The Ising ferromagnet in a field on the floret pentagonal lattice, from its Lee–Yang zeros

The infinite floret pentagonal lattice has sites A to I in each cell (r₁,r₂). The bonds are A–B, A–D, A–I(0,−1), B–E, B–H(1,−1), C–D, C–F(−1,0), C–H(0,−1), D–H, E–F, E–H, F–G, G–H(1,0), G–I, H–I and their translates, where a bare letter means cell 0. Relative to all spins up, each bond of unlike spins has weight u = e^(−2βJ) = 2/5, and each down spin z = e^(−2βh) = 1/2. Bound p = lim (ln Z)/N per site.

Bounds, including that on the zeros' angle, are rounded outwards (lower ones down, upper ones up). Gaps come from the printed numbers.

By Lee and Yang all zeros lie at z = e^(iθ), so p is the mean of g(x) = ½ ln(1/4 + (1/2)x) over x = 2 − 2cos θ in [0, 4], and g's derivatives alternate in sign. The cluster expansion p = Σ bₖzᵏ gives cₖ = ⟨cos kθ⟩ = −k bₖ, and then ⟨x⟩ = 2 − 2c₁, ⟨x²⟩ = 6 − 8c₁ + 2c₂, and so on.

A cell has eight sites of coordination 3 and one site of coordination 6, 15 bonds, no triangles and no four-rings. Expanding the density of down spins on Weitz's tree of self-avoiding walks gives, per cell of nine sites:
9b₁ = 8u³ + u⁶, so c₁ ≈ −0.05734
9b₂ = 9u⁴ − 13u⁶ + 6u⁷ − 6u⁹ − (1/2)u¹², so c₂ ≈ −0.04120
9b₃ = 12u⁵ − 42u⁷ + 27u⁸ + (98/3)u⁹ − 60u¹⁰ + 33u¹² − 6u¹³ + 6u¹⁵ + (1/3)u¹⁸, so c₃ ≈ −0.02485
9b₄ = 17u⁶ − (207/2)u⁸ + 104u⁹ + 183u¹⁰ − 378u¹¹ − (191/2)u¹² + 450u¹³ − 54u¹⁴ − 176u¹⁵ + 105u¹⁶ − 54u¹⁸ + 6u¹⁹ − 6u²¹ − (1/4)u²⁴, so c₄ ≈ −0.01490
9b₅ = 24u⁷ + 6u⁸ − 224u⁹ + 333u¹⁰ + 666u¹¹ − 1830u¹² − 750u¹³ + 3549u¹⁴ − (592/5)u¹⁵ − 2976u¹⁶ + 1188u¹⁷ + 912u¹⁸ − 1212u¹⁹ + 81u²⁰ + 428u²¹ − 150u²² + 75u²⁴ − 6u²⁵ + 6u²⁷ + (1/5)u³⁰, so c₅ ≈ −0.01112
The next cₖ are about −0.0113, −0.0118, −0.0119, −0.0115, −0.0106, −0.00956, −0.00878, −0.00825.

For k = 0, 1, …, the moments mₖ = ⟨xᵏ⟩ begin 1, 33042/15625, then about 6.37635, 21.2756, 74.4831, 268.157. The means of (4 − x)xᵏ begin 29458/15625, then about 2.08240, 4.22979, 10.6193, 29.7753. These means, and the rules and series below, use the unrounded cₖ.

A Gauss, Radau or Lobatto rule replaces the spectrum by a few weighted nodes with the same moments up to order K, fixing none, one or both ends of x's range as nodes. The others are the roots of a polynomial that is orthogonal under the weight which vanishes at those ends. The rule integrates a Hermite interpolant of g, whose remainder has one sign, so rules with a node at 0 give lower bounds and the others upper bounds.
K = 1: Lobatto gives 0.4713 g(0) + 0.5287 g(4) ≈ −0.327 + 0.214, so p ≥ −0.113.
   Gauss gives g(2.11469), so p ≤ 0.134.
K = 2: Radau gives 0.2987 g(0) + 0.70133 g(3.0153) ≈ −0.2070 + 0.1978, so p ≥ −0.010.
   Radau gives 0.65113 g(1.1045) + 0.3489 g(4) ≈ −0.0717 + 0.1415, so p ≤ 0.070.
K = 3: Lobatto gives 0.2150 g(0) + 0.52073 g(2.031) + 0.26425 g(4) ≈ −0.149 + 0.061 + 0.107, so p ≥ 0.019.
   Gauss, from the roots of x² − 4.0913x + 2.2754, gives 0.4750 g(0.6639) + 0.5250 g(3.427) ≈ −0.1286 + 0.1771, so p ≤ 0.049.
K = 4: Radau, from the roots of x² − 5.0417x + 5.1411, gives 0.1665 g(0) + 0.4106 g(1.419) + 0.4229 g(3.622) ≈ −0.1154 − 0.0085 + 0.1529, so p ≥ 0.029.
   Radau, from the roots of x² − 3.0820x + 1.1607, gives 0.3696 g(0.4392) + 0.4194 g(2.643) + 0.2110 g(4) ≈ −0.140 + 0.095 + 0.086, so p ≤ 0.041.

Gaps are relative to the last row's midpoint, p ≈ 0.0352, and some odd K are skipped.
K | p ≥ | p ≤ | gap/p
5 | 0.0326 | 0.0375 | 14%
6 | 0.0341 | 0.0362 | 6.0%
7 | 0.03474 | 0.03564 | 2.6%
8 | 0.03500 | 0.03541 | 1.2%
10 | 0.035170 | 0.035252 | 0.23%
12 | 0.035203 | 0.035221 | 0.051%
13 | 0.0352082 | 0.0352162 | 0.023%
These rules and 13 exact moments took 4 s. Up to K = 2 the lower rules don't beat the trivial p ≥ 0. The cluster expansion begins with about 0.02867 + 0.005150 + 0.001035 + 0.0002328 ≈ 0.03509. Over a range of z, until the bounds grow wide, K = 8 gives:
z | p ≥ | p ≤
1/10 | 0.005949 | 0.005950
1/4 | 0.015769 | 0.015771
1/2 | 0.03500 | 0.03541

The magnetization is M = ⟨(3/4)/(1/4 + (1/2)x)⟩. That function's derivatives have the opposite signs, so the K = 13 rules swap sides and give 0.91246 ≤ M ≤ 0.91269. The lowest node of the upper rule for p, x = 0.0617, proves that zeros come within 0.250 radians of z = 1.